Counting the bound states of a sech-type well on the line

(a) A particle on the line has H = −d²/dx² + V with V = 2 sech²x − 4 sech⁴x (ħ²/2m = 1). How many levels E₀ < E₁ < … lie below the continuum among even states? Also enclose the highest of them.
(b) As in (a), with V = 2 sech²x − 8 sech⁴x.

Bounds are rounded outwards (lower ones down, upper ones up). Gaps and percentages come from the rounded numbers as printed.

(a) All levels below are those among even states. Put y = sech²x ∈ (0, 1], so that y′ = −2y tanh x, tanh²x = 1 − y and V = 2y − 4y². The continuum starts at 0, which is also the min–max value of any level that doesn't exist.

The Pöschl–Teller potential V₀ = −6y has levels eₙ = −(2 − 2n)² for n < 1, and a continuum from 0. Since
  V − V₀ = 8y − 4y² = y(8 − 4y) ≥ 0
min–max gives E₁ ≥ 0. So there is at most one level among even states.

Take ψ = (1 + y)φ with φ = (sech x)^(1/2), so that ψ′/φ = (−1/2 − 5y/2) tanh x. Averaging over the normalized φ², ⟨yⁿ⁺¹⟩/⟨yⁿ⟩ = (2n + 1)/(2(n + 1)), so ⟨y⟩ = 1/2, ⟨y²⟩ = 3/8, ⟨y³⟩ = 5/16 and ⟨y⁴⟩ = 35/128. Then
  norm = ⟨1 + 2y + y²⟩ = 1 + 1 + 3/8 = 19/8
  kinetic = ⟨1/4 + 9y/4 + 15y²/4 − 25y³/4⟩ = 1/4 + 9/8 + 45/32 − 125/64 = 53/64
  potential = ⟨2y − 6y³ − 4y⁴⟩ = 1 − 15/8 − 35/32 = −63/32
and E₀ ≤ (53/64 − 63/32)/(19/8) = −73/152 < −0.4802. That is below 0, so the count among even states is exactly one.

For real W(x), integrating ‖ψ′ + Wψ‖² by parts gives H = A†A + U, with A = d/dx + W and U = V + W′ − W². As A†A ≥ 0, E₀ ≥ inf U, and a number lies under U if the difference can be written with no negative term. With W = (a + by) tanh x, U = −a² + (a² − 2ab + a − 2b + 2)y + (2ab − b² + 3b − 4)y² + b²y³, and inf U is largest near a = 0.709 and b = 0.809. For W = (7/10 + 33y/40) tanh x,
  W′ = 99y²/40 − 19y/20 and W² = 49/100 + 133y/200 − 759y²/1600 − 1089y³/1600
  U = −49/100 + 77y/200 − 1681y²/1600 + 1089y³/1600
  U + 318/625 = (y − 4/5)²(113/4000 + 1089y/1600) + (81/8000)(y − 4/15)² ≥ 0
so E₀ ≥ −318/625 = −0.5088.

So −0.5088 ≤ E₀ ≤ −0.4802, a gap of 5.9% of its binding energy. Numerically (uncertified) E₀ ≈ −0.48306. On the same scale the lower bound misses it by 5.3%, and the upper by 0.59%.

(b) Put y = sech²x ∈ (0, 1], so that y′ = −2y tanh x, tanh²x = 1 − y and V = 2y − 8y².

The Pöschl–Teller potential V₀ = −6y has levels eₙ = −(2 − 2n)² for n < 1, and a continuum from 0. Since
  V − V₀ = 8y − 8y² = 8y(1 − y) ≥ 0
min–max gives E₁ ≥ 0. So there is at most one level among even states.

The state ψ = (sech x)^a has ⟨yⁿ⁺¹⟩/⟨yⁿ⟩ = 2(a + n)/(2a + 2n + 1), and kinetic energy a²/(2a + 1). So ⟨H⟩ = a²/(2a + 1) + 4a/(2a + 1) − 32a(a + 1)/((2a + 1)(2a + 3)), which has a minimum near a = 2.50, and a = 5/2 gives E₀ ≤ 25/24 + 5/3 − 35/6 = −25/8 = −3.125. That is below 0, so the count among even states is exactly one.

With W = (a + by) tanh x, U = −a² + (a² − 2ab + a − 2b + 2)y + (2ab − b² + 3b − 8)y² + b²y³, and inf U is largest near a = 1.78 and b = 1.08. For W = (71/40 + 11y/10) tanh x,
  W′ = 33y²/10 − 17y/40 and W² = 5041/1600 + 1207y/1600 − 539y²/200 − 121y³/100
  U = −5041/1600 + 1313y/1600 − 401y²/200 + 121y³/100
  U + 79/25 = (y − 5/6)²(7/600 + 121y/100) + (11/8640 − y/4800) ≥ 0
so E₀ ≥ −79/25 = −3.16.

So −3.160 ≤ E₀ ≤ −3.125, a gap of 1.1% of its binding energy. Numerically (uncertified) E₀ ≈ −3.1340. On the same scale the lower bound misses it by 0.83%, and the upper by 0.29%.